A strict-correlation bound on the ground state of three electrons hopping on 7 sites of a Lieb lattice

A finite lattice model has three spin-polarized electrons, at most one per site. The sites are A (2,0), B (2,1), C (0,2), D (1,2), E (2,2), F (3,2), G (4,2):

      A
      B
  C D E F G

The Coulomb pair energy 60/r is rounded to w = 60, 42, 30, 27, 21, 20, 15 at squared distances r² = 1, 2, 4, 5, 8, 9, 16. An attraction −w to each of C and G (−90 on the site itself) gives the rounded site energies v = A −42, B −54, C −105, D −80, E −60, F −80, G −105. With n_i counting the particles on site i, the Hamiltonian is Ĥ = T + Σ v_i n_i + W, where W is the total repulsion and T hops with amplitude −t = −10 along the bonds AB, BE, CD, DE, EF, FG. E₀ is its lowest eigenvalue.

Bounds are rounded outwards (lower ones down, upper ones up). Gaps come from the printed numbers.

The pair energies are
   B  C  D  E  F  G
A 60 21 27 30 27 21
B    27 42 60 42 27
C       60 30 20 15
D          60 30 20
E             60 30
F                60

Upper bounds. Without hopping, a best configuration (list of occupied sites) is ACG, with repulsion 21 + 21 + 15 = 57 and site energy −252, so E₀ ≤ −195. A trial vector from diagonalizing 35 states gives E₀ ≤ −216.862, with ⟨n⟩ = A 0.11, B 0.30, C 0.97, D 0.13, E 0.39, F 0.13, G 0.97. Gaps are relative to the 21.862 that hopping gains.

Lower bounds. For any potential u, Ĥ = (T + Σ (v_i + u_i) n_i) + (W − Σ u_i n_i). The first part describes free fermions, and is at least the sum of its lowest filled levels, which are rounded down here. The second is classical, and is at least its minimum over the 35 configurations.
1. Take u = 0. The filled levels sum to −109.034 − 108.508 − 84.597 = −302.139. The classical minimum is 57, at ACG. So E₀ ≥ −245.139 (gap 129%).
2. Take u = −v, which leaves bare hopping. The filled levels sum to −20.000 − 10.000 − 10.000 = −40.000. The classical minimum is 57 − 252 = −195, at ACG (tied with BCG, CDG, CEG and CFG). So E₀ ≥ −235.000 (gap 83%).
3. Take the mean field of the trial occupations, Σ_{j≠i} w_ij ⟨n_j⟩, rounded and shifted: u = (30, 46, 0, 73, 48, 73, 0). The filled levels sum to −106.033 − 106.010 − 28.114 = −240.157. The classical minimum is 84 − 176 = −92, at ADF. So E₀ ≥ −332.157 (gap 527%).
4. Maximize over u, which is Kohn–Sham theory with the strictly correlated functional, and round: u = (0, 13, 27, 39, 19, 39, 27). The filled levels sum to −80.897 − 80.530 − 58.532 = −219.959. The classical minimum is 68 − 66 = 2, at ACF (tied with ADG, BCG, CDG, CEG and CFG). So E₀ ≥ −217.959 (gap 5.0%).

Before u is rounded, mixtures of the free ground states and of the classical minima share one density, A 0.11, B 0.30, C 0.95, D 0.15, E 0.41, F 0.15, G 0.95 (uncertified; rounding makes them total 3.02). The determinant of the filled levels is itself a trial state, with energy at most −216.4. The gap of 1.097 has two sources: the trial vector lies 0.295 above step 4's sum of levels and 0.802 above its classical minimum. Eight of the vector's likeliest configurations are
configuration | repulsion W | Σu | W − Σu above its minimum | probability
CEG | 30 + 15 + 30 = 75 | 73 | 0 | 0.375
BCG | 27 + 27 + 15 = 69 | 67 | 0 | 0.271
CDG | 60 + 15 + 20 = 95 | 93 | 0 | 0.097
CFG | 20 + 15 + 60 = 95 | 93 | 0 | 0.097
ACG | 21 + 21 + 15 = 57 | 54 | 1 | 0.095
BCF | 27 + 42 + 20 = 89 | 79 | 8 | 0.012
BDG | 42 + 27 + 20 = 89 | 79 | 8 | 0.012
CEF | 30 + 20 + 60 = 110 | 85 | 23 | 0.0096

Changing the hopping, with u optimized anew and each gap relative to that hopping's gain:
t | E₀ ≥, with u = 0 | E₀ ≥, best u | E₀ ≤ | gap
1 | −233.2 | −196.8961 | −196.8832 | 0.69%
3 | −234.3 | −200.973 | −200.860 | 1.9%
10 | −245.2 | −217.959 | −216.862 | 5.0%
30 | −304.2 | −280.89 | −276.03 | 6.0%
100 | −571.8 | −543.98 | −536.38 | 2.2%